Ground-state positivity for a multi-spin Ising model in a transverse field on two triangles that share a side

Each site has a spin ½ with Pauli matrices X, Y, Z, and a string is a product of these. Without a trial state, bound ⟨O⟩ from below in every ground state, for
  (a) H = 3Z₁Z₂Z₃ + 3Z₂Z₃Z₄ − X₁ − 5X₂ − 5X₃ − X₄
    O = −Z₁Z₂Z₃
  (b) H = Z₁Z₂Z₃ + Z₂Z₃Z₄ − X₁ − X₂ − X₃ − X₄
    O = X₁
  (c) H = −2Z₁Z₂Z₃ − 2Z₂Z₃Z₄ − X₁ − X₂ − X₃ − X₄
    O = Z₁Z₂Z₃

Lower bounds are rounded down. Percentages come from the rounded numbers as printed.

(a) No operator A can lower a ground state's energy E₀, so ⟨A†[H, A]⟩ = ⟨A†(H − E₀)A⟩ ≥ 0. Write Re for the Hermitian part. Take
  A₁ = 4X₁ − iY₁Z₂Z₃
    [H, A₁] = 24iY₁Z₂Z₃ − 6X₁ − 2Z₁Z₂Z₃ + 10Y₁Y₂Z₃ + 10Y₁Z₂Y₃
    Re(A₁†[H, A₁]) = −48 − 102Z₁Z₂Z₃ + 2X₁ + 10X₂ + 10X₃
Let W = 7Re(A₁†[H, A₁]), and compare it with O term by term:
operator | coefficient in W | in 714·O
Z₁Z₂Z₃ | 7·(−102) = −714 | −714
X₁ | 7·2 = 14 | 0
X₂ | 7·10 = 70 | 0
X₃ | 7·10 = 70 | 0
1 | 7·(−48) = −336 | 0
So 714·O = W + 336 − 14X₁ − 70X₂ − 70X₃. As ⟨W⟩ ≥ 0 and no string's mean exceeds 1 in size, ⟨O⟩ ≥ (336 − 14 − 70 − 70)/714 = 13/51 ≥ 0.2549.

Numerically (uncertified) the mean is 0.341, of which the bound proves 75%.

(b) Squares have nonnegative means in any state. Take
  A₁ = 4Z₁ − 3iY₁
    [H, A₁] = −6X₁Z₂Z₃ + 8iY₁ − 6Z₁
    Re(A₁†[H, A₁]) = −48 − 18Z₁Z₂Z₃ + 50X₁
  A₂ = 2X₁ + 2Z₁Z₂Z₃ − 3iY₁Z₂Z₃
    A₂†A₂ = 17 + 12Z₁Z₂Z₃ − 12X₁
Let W = 2Re(A₁†[H, A₁]) + 3A₂†A₂:
operator | in W | in 64·O
X₁ | 2·50 + 3·(−12) = 64 | 64
Z₁Z₂Z₃ | 2·(−18) + 3·12 = 0 | 0
1 | 2·(−48) + 3·17 = −45 | 0
So 64·O = W + 45. As ⟨W⟩ ≥ 0, ⟨O⟩ ≥ 45/64 ≥ 0.7031.

Numerically the mean is 0.934, of which the bound proves 75%.

(c) A commutator with H has mean 0 in any eigenstate. Take
  A₁ = 6Y₁ − 3iX₁Z₂Z₃ + 5iZ₁
    [H, A₁] = 24iX₁Z₂Z₃ − 22Y₁ − 12iZ₁ + 6X₁Y₂Z₃ + 6X₁Z₂Y₃
    Re(A₁†[H, A₁]) = −264 + 210Z₁Z₂Z₃ + 182X₁ + 18X₂ + 18X₃ + 30Y₁Y₂Z₃ + 30Y₁Z₂Y₃
  A₂ = 7Z₁Z₂Z₃ − 4X₁ − 6iY₁Z₂Z₃ − iZ₁Y₂Z₃ − iZ₁Z₂Y₃
    A₂†A₂ = 103 − 84X₁ − 14X₂ − 14X₃ − 48Z₁Z₂Z₃ + 8Y₁Y₂Z₃ + 8Y₁Z₂Y₃ + 12X₁X₂ + 12X₁X₃ + 2X₂X₃
  i[H, Y₁Z₂Z₃]/2 = −2X₁ + Z₁Z₂Z₃ − Y₁Y₂Z₃ − Y₁Z₂Y₃, whose mean is 0
Let W = 5Re(A₁†[H, A₁]) + 6A₂†A₂ + 198(i[H, Y₁Z₂Z₃]/2):
operator | in W | in 960·O
Z₁Z₂Z₃ | 5·210 + 6·(−48) + 198 = 960 | 960
X₁ | 5·182 + 6·(−84) + 198·(−2) = 10 | 0
X₂ | 5·18 + 6·(−14) = 6 | 0
X₃ | 5·18 + 6·(−14) = 6 | 0
Y₁Y₂Z₃ | 5·30 + 6·8 + 198·(−1) = 0 | 0
Y₁Z₂Y₃ | 5·30 + 6·8 + 198·(−1) = 0 | 0
X₁X₂ | 6·12 = 72 | 0
X₁X₃ | 6·12 = 72 | 0
X₂X₃ | 6·2 = 12 | 0
1 | 5·(−264) + 6·103 = −702 | 0
So 960·O = W + 702 − 10X₁ − 6X₂ − 6X₃ − 72X₁X₂ − 72X₁X₃ − 12X₂X₃. Thus ⟨O⟩ ≥ (702 − 10 − 6 − 6 − 72 − 72 − 12)/960 = 131/240 ≥ 0.5458.

Numerically the mean is 0.659, of which the bound proves 83%.